Size consistency of a 2-RDM bound: 4 electrons in 4 orbitals of adenine with its N7–H14 bond stretched to 2.10 Å, far from the out-of-plane π electrons of hydrazoic acid with its N2–N3 bond stretched to 1.80 Å

A. Adenine (C₅H₅N₅, SMILES Nc1ncnc2[nH]cnc12, with its heavy atoms numbered from the left), with its N7–H14 bond stretched from 1.01 to 2.10 Å. Bond lengths in Å: N5–C6 1.33; N7–C8 1.37; C2–C10, C6–C10 1.41. We keep 4 electrons in 4 localized RHF/6-31G orbitals, and freeze the other 66. Filled in the mean field: 1 = σ(N7–C8), 2 = π(C2–C10–C6). Empty: 3 = π*(N5–C6–C10), 4 = σ*(N7–C8).

B. Hydrazoic acid (HN₃, SMILES N=[N+]=[N-], with its heavy atoms numbered from the left), with its N2–N3 bond stretched from 1.12 to 1.80 Å. Bond lengths in Å: N1–N2 1.19. We keep 4 electrons in 3 atom-centred combinations of RHF/def2-SVP orbitals, and freeze the other 18. They are 5 = p(N1), 6 = p(N2), 7 = p(N3).

H = Σ h_pq E_pq + ½ Σ (pq|rs)(E_pq E_rs − δ_qr E_ps), where E_pq = a_p†a_q + b_p†b_q, and a and b annihilate up and down electrons. Our bounds are for this finite model, defined by these rounded integrals, with h_pq = h_qp, (pq|rs) = (qp|rs) = (rs|pq) and all others zero. All energies are in millihartree.
h11 = −2189, h22 = −1321, h33 = −952, h44 = −998, h55 = −1334, h66 = −1492, h77 = −1546, h14 = −49, h23 = −1, h56 = −171, h57 = 7, h67 = −38
(11|11) = 761, (11|22) = 239, (11|33) = 305, (11|44) = 685, (22|22) = 411, (22|33) = 359, (22|44) = 236, (33|33) = 446, (33|44) = 293, (44|44) = 676, (55|55) = 731, (55|66) = 389, (55|77) = 174, (66|66) = 746, (66|77) = 274, (77|77) = 692
(12|12) = 1, (13|13) = 6, (14|14) = 164, (23|23) = 74, (24|24) = 1, (34|34) = 5, (56|56) = 7, (67|67) = 1
(11|14) = 47, (11|23) = −21, (22|14) = 1, (22|23) = 42, (33|14) = 38, (33|23) = −43, (44|14) = 12, (44|23) = −16, (55|56) = −10, (55|57) = 4, (55|67) = −6, (66|56) = −10, (66|67) = −11, (77|56) = −5, (77|57) = 4, (77|67) = −4
(12|13) = −1, (12|24) = −1, (12|34) = −1, (13|34) = 5, (14|23) = −15

A and B are so far apart that they don't interact, but we treat them as one system, with one electron removed, so N = 7. Does the error of a lower bound add over the two, and how cheaply can we bound the energy E of the lowest doublet to within 0.5, using no density matrix that covers a whole molecule? The variational 2-RDM (two-electron reduced density matrix) lower bound, or bootstrap, is a semidefinite program. Its unknowns are the one- and two-body moments (expectation values), and it minimizes ⟨H⟩ under conditions that the true state meets. The moments that it finds, the minimizer, need not be those of any state. They can be taken real, and averaged over spin rotations, the changes of orbitals' signs that leave H unchanged and a common phase of A's orbitals. For an open shell, averaging over rotations makes the program smaller but the bound weaker. We start with the sum rules ⟨N⟩ = 7, ⟨E_pq N⟩ = 7⟨E_pq⟩ and ⟨S²⟩ = ¾, and with ⟨O†O⟩ ≥ 0 for every O that removes two electrons (the P condition), adds two (Q) or moves one (G). At each step we try further conditions, going on to larger ones, up to a limit, if none gains much. We shortlist them by their results, and from that list keep the cheapest that meets the target, or else the cheapest that gains at least half as much as the best.

For orbital 1, say, α1 = a1†a1, β1 = b1†b1, α1′ = 1 − α1, n1 = E11, m1 = 2 − n1, q1 = n1 − 1, S1 is its spin, and z1, s1 and d1 project on zero, single and double occupation. A configuration lists the number of electrons in each orbital. The upper bound comes from a trial state, here the lowest doublet eigenvector, at −8683.67. Its main configurations, with their weights rounded down, are 2200111 68.6%, 2200021 16.8%, 2200201 11.3%, 2200102 1.0%, 2200012 0.65%, 2020111 0.37%. Numbers are computed in floating point unless they are called proved. Proved bounds are rounded outwards. Unproved energies and gains can be off by 1 in their last digit, as we round them so that they add up. Working uses the printed numbers, an expectation value given without working uses the unrounded moments, and a 0 may be a small number rounded.

The best way to share the electrons is A with 4 electrons and spin 0, at −4911.625, and B with 3 electrons and spin ½, at −3772.044. On each alone, P, Q and G leave gaps of 0.15 and 0.30, which add up to 0.45. H has no terms that link A and B, so equally good minimizers can differ in the moments that do, and a difference or violation there may cost no energy.

Step 1. P, Q and G give −8695.44, which leaves a gap of 11.77. We show a few of the moments, rounded, in units of 10⁻⁴. We mostly pick ones that differ a lot from the trial state's, or that a test below depends on.
moment | meaning | trial state | minimizer
m2 | holes in π(C2–C10–C6) of A | 114 | 3292
q7 | excess electrons in p(N3) of B | 147 | 3180
m1n4 | holes in σ(N7–C8) of A times electrons in σ*(N7–C8) of A | 205 | 360
m2n4 | holes in π(C2–C10–C6) of A times electrons in σ*(N7–C8) of A | 4 | 347
q6q7 | excess electrons in p(N2) of B times excess electrons in p(N3) of B | −128 | −562
E76 | an electron from p(N2) of B to p(N3) of B | 1379 | 2151
E41² | a pair from σ(N7–C8) of A to σ*(N7–C8) of A | −1419 | −1880
Against the trial state, the minimizer changes the terms of H that move no electrons by +3.9. Among the others, it saves most on moving an electron from p(N2) of B to p(N3) of B (−9.0), then a pair from σ(N7–C8) of A to σ*(N7–C8) of A (−7.6).

From the trial state to the minimizer, A's mean number of electrons goes 4.0000 → 3.6852, its variance 0.0000 → 0.1328 and its squared spin 0.0000 → 0.2412. A's energy changes by +132.25, and B's by −144.02.

At each step we separately build a bound on each molecule's own energy, and may reserve a numbered test for one of them, even if other kinds of test promise more. To find the other numbered tests, we scan thousands of simple inequalities at the minimizer, and pick a few that it breaks, favouring short ones with a large estimated gain.

(1) X = q5 + q6 + q7, the electrons in molecule B less 3, takes integer values, so X² ≥ X.
⟨X⟩ = ⟨q5 + q6 + q7⟩ = −192 + 159 + 3180 = 3147
⟨X²⟩ = ⟨3 − s5 − s6 − s7 + 2 q5q6 + 2 q5q7 + 2 q6q7⟩ = 30000 − 7178 − 6976 − 6814 + 2(−2715) + 2(−79) + 2(−562) = 2320
⟨½X(X − 1)⟩ = ½(2320) − ½(3147) = −413.5, which is impossible. The trial state gives 0.

(2) An odd number of electrons in σ(N7–C8) of A, π(C2–C10–C6) of A and σ*(N7–C8) of A leaves a net spin. With Y = m1 + m2 − n4 − 1 and T = S1 + S2 + S4, Y + 2Tz is odd, so its square is at least 1, and averaging over rotations gives 3Y² + 4T² ≥ 3.
⟨Y²⟩ = ⟨1 − m1 − m2 + 3 n4 + 2 z1 + 2 z2 + 2 d4 + 2 m1m2 − 2 m1n4 − 2 m2n4⟩ = 10000 − 225 − 3292 + 3(181) + 2(110) + 2(67) + 2(90) + 2(6) − 2(360) − 2(347) = 6158
⟨T²⟩ = ⟨¾ s1 + ¾ s2 + ¾ s4 + 2 S1·S2 + 2 S1·S4 + 2 S2·S4⟩ = ¾(4) + ¾(3159) + ¾(1) + 2(0) + 2(−2) + 2(1) = 2371
⟨3Y² + 4T² − 3⟩ = 3(6158) + 4(2371) − 30000 = −2042, which is impossible. The trial state gives 0.

(3) Let F be the part of H on molecule B.
Diagonalizing it for each number of electrons and spin that can occur there, and rounding down to eighths, shows that F is at least: (0, 0) 0, (1, ½) −1613.625, (2, 0) −2924.25, (2, 1) −2916.5, (3, ½) −3772.125, (3, 3/2) −3543, (4, 0) −4194.375, (4, 1) −3960.875, (5, ½) −3994.875, (6, 0) −3243.
With X = n5 + n6 + n7 − 3, it follows that F ≥ L = −3772.375 − 422 X. This is a subsystem constraint.
As plain numbers, the minimizer has ⟨F⟩ = −3916.06 and ⟨X⟩ = 0.3148, so ⟨F − L⟩ = −3916.06 + 3772.375 + 422(0.3148) ≈ −10.84, which is impossible. The trial state gives 0.33.

Erdahl's T1 condition is ⟨O†O + OO†⟩ ≥ 0 for any sum O of products of three annihilators. The three-body terms cancel. T2 is like T1, but for products of a creator followed by two annihilators. Braces limit O to some orbitals. Three sets in braces give the orbitals for each of O's three factors. Doublet or quartet limits O to that spin. We can ask that a few orbitals have a positive reduced density matrix, with only the electron numbers and spins that the other orbitals can complete. Its higher moments are new unknowns, shared with any other condition on those orbitals. The Brillouin conditions are ⟨[H, E_pq]⟩ = 0, which holds in any eigenstate.
A condition's cost is its number of Lagrange multipliers: one for an equation or inequality, and r(r + 1)/2 for each spin block with r rows, which makes 3724 for P, Q and G. Its least eigenvalue is that of its matrix at the current minimizer, in the moments' units, with a row for each distinct product of operators. Its gain is the rise in the bound when we add it and solve again. A density matrix has a row for each allowed state. Higher moments are chosen to make the least eigenvalue as large as possible, even where kept conditions share them.
We usually include T1 or T2 on one whole molecule, drawn at random. To search for good orbitals for another condition, we estimate the gains of many choices, solve with up to three of the most promising, and list the best. Other candidates may just take the orbitals of a numbered test. In all we solve with 16 conditions, and list 12.
condition | cost | least eigenvalue | gain
(2) alone | 1 | – | 3.60
(3) alone | 1 | – | 9.30
(1) alone | 1 | – | 9.46
T2 on {5,7}†{1}{4} | 13 | −89 | 4.26
Brillouin conditions | 21 | – | 0.00
(2) for every choice of orbitals | 35 | – | 4.56
(1) for every choice of orbitals | 35 | – | 9.46
T1 on {5,6,7} | 37 | −270 | 10.42
quartet T1 on {1,2,3,4,7} | 55 | −87 | 3.78
doublet T1 on {2,3}{2,4}{1,2,3} | 91 | −88 | 7.11
density matrix of {1,4,7} | 105 | −7.7 | 5.40
density matrices of {1,4,7}, {1,5,7} and {1,6,7} | 315 | −7.7 | 5.71
Nothing comes from the Brillouin conditions, since P, Q and G are the same in any orbitals, so that no rotation of the minimizer can lower its energy. We keep (1) alone, and the gap falls to 2.31.

Step 2.
moment | meaning | trial state | minimizer
m2 | holes in π(C2–C10–C6) of A | 114 | 888
q7 | excess electrons in p(N3) of B | 147 | 878
m2n3 | holes in π(C2–C10–C6) of A times electrons in π*(N5–C6–C10) of A | 222 | 271
m2q7 | holes in π(C2–C10–C6) of A times excess electrons in p(N3) of B | 2 | 680
E76 | an electron from p(N2) of B to p(N3) of B | 1379 | 1696

A's mean number of electrons goes 4.0000 → 3.9249, its variance 0.0000 → 0.0695 and its squared spin 0.0000 → 0.0589. A's energy changes by +32.433, and B's by −34.746.

(4) X = m2 − n3, or 2 less the electrons in π(C2–C10–C6) of A and π*(N5–C6–C10) of A, takes integer values, so X² ≥ X.
⟨X⟩ = ⟨m2 − n3⟩ = 888 − 137 = 751
⟨X²⟩ = ⟨m2 + n3 + 2 z2 + 2 d3 − 2 m2n3⟩ = 888 + 137 + 2(65) + 2(65) − 2(271) = 743
⟨½X(X − 1)⟩ = ½(743) − ½(751) = −4, which is impossible. The trial state gives 0.1.

(5) This tests the amplitude for moving an electron from p(N2) of B to p(N3) of B with the T1 operators u = a2a3b7, v = a2a3b6 and w = a2b3a7, writing (u,v) for ⟨u†v + vu†⟩.
(u,u) = ⟨α2α3β7 + α2′α3′β7′⟩ = ⟨¼ m2 + ¼ n3 − ¼ m2n3 − ¼ m2q7 + ¼ n3q7 + ⅓ S2·S3 − ⅓ S2·S7 − ⅓ S3·S7⟩ = ¼(888) + ¼(137) − ¼(271) − ¼(680) + ¼(−7) + ⅓(−3) − ⅓(−1) − ⅓(4) = 14.75
(v,v) = ⟨α2α3β6 + α2′α3′β6′⟩ = ⟨¼ m2 + ¼ n3 − ¼ m2n3 − ¼ m2q6 + ¼ n3q6 + ⅓ S2·S3 − ⅓ S2·S6 − ⅓ S3·S6⟩ = ¼(888) + ¼(137) − ¼(271) − ¼(−37) + ¼(5) + ⅓(−3) − ⅓(24) − ⅓(5) ≈ 188
(w,w) = ⟨α2β3α7 + α2′β3′α7′⟩ = ⟨¼ m2 + ¼ n3 − ¼ m2n3 − ¼ m2q7 + ¼ n3q7 − ⅓ S2·S3 + ⅓ S2·S7 − ⅓ S3·S7⟩ = ¼(888) + ¼(137) − ¼(271) − ¼(680) + ¼(−7) − ⅓(−3) + ⅓(−1) − ⅓(4) ≈ 16.1
(u,v) = ⟨−b7†b6α2′ + b7†b6α3⟩ = ⟨−⅓ E76m2 + ⅓ E76n3 + ⅙ E72E26 + ⅙ E36E73⟩ = −⅓(425) + ⅓(−110) + ⅙(217) + ⅙(55) = −133
(u,w) = ⟨−a3†b7†b3a7⟩ = ⟨⅔ S3·S7⟩ = ⅔(4) ≈ 2.7
(v,w) = ⟨−a7†b3†b6a3⟩ = ⟨−⅙ E76n3 − ⅓ E36E73⟩ = −⅙(−110) − ⅓(55) = 0
For O = 8u + 4v + w, (O,O) = 64(14.75) + 16(188) + 16.1 + 64(−133) + 16(2.7) + 8(0) ≈ −4501, which is impossible. The trial state gives 5.1.

A triangle inequality says that the probabilities of an occupation pattern on three spin orbitals and of its opposite have a nonnegative sum.
We solve with 18 conditions, and list 11.
condition | cost | least eigenvalue | gain
(4) alone | 1 | – | 0.05
(5) alone | 1 | – | 0.48
(5) with any coefficients | 6 | −57 | 0.51
density matrix of {2,3} | 15 | −1.0 | 0.08
doublet T1 on {5,6,7} | 36 | −159 | 1.80
T1 on {5,6,7} | 37 | −159 | 2.09
quartet T1 on {2,3,5,6,7} | 55 | −53 | 0.79
density matrix of {1,2,3} | 105 | −3.8 | 0.20
T1 on {2,5}{6,7}{3,5,6,7} | 289 | −91 | 1.79
all triangle inequalities | 728 | −33 | 0.16
T2 on {1,2,3,4} | 2380 | −49 | 0.26
We keep T1 on {5,6,7}, and the gap falls to 0.22.

In place of our additions, the density matrices of {1,2,3,4} and {5,6,7} would treat each molecule exactly, cost 1048 and leave 0.00. Since H conserves A's number of electrons, we could also fix it with further sum rules, and take the least of the bounds for all possible numbers. For those nearest the trial state's, P, Q and G alone then give −8670.65 for 3, −8684.19 for 4 and −7539.60 for 5.

T2′ extends T2 by letting each of its two squares add its own single annihilators, on any of the same orbitals, to O.
Our two additions cost 38, and meet the target. Leaving out each addition in turn would lose 1.13 and 2.09. For comparison, P, Q and G would leave 0.06 with all of T1 at a cost of 6958, or 2.21 with all of T2′ at a cost of 74781.

For the member of the multiplet with Sz = S, which S₊ annihilates, instead of the average over rotations, P, Q and G alone would cost 10675 and leave an energy gap of 4.53.

For the conditions that we kept, the Lagrange multipliers write H as a constant plus terms with nonnegative expectation values (a sum-of-squares certificate, too long to print). Rounding them and the trial state, checking in exact arithmetic and rounding the result outwards proves −8683.89 ≤ E ≤ −8683.66.
Evaluating the certificate in the trial state shows where the remaining gap is, rounded so as to add up: 0.02 in P, 0.02 in Q and 0.18 in G. The other conditions have under 0.01 each.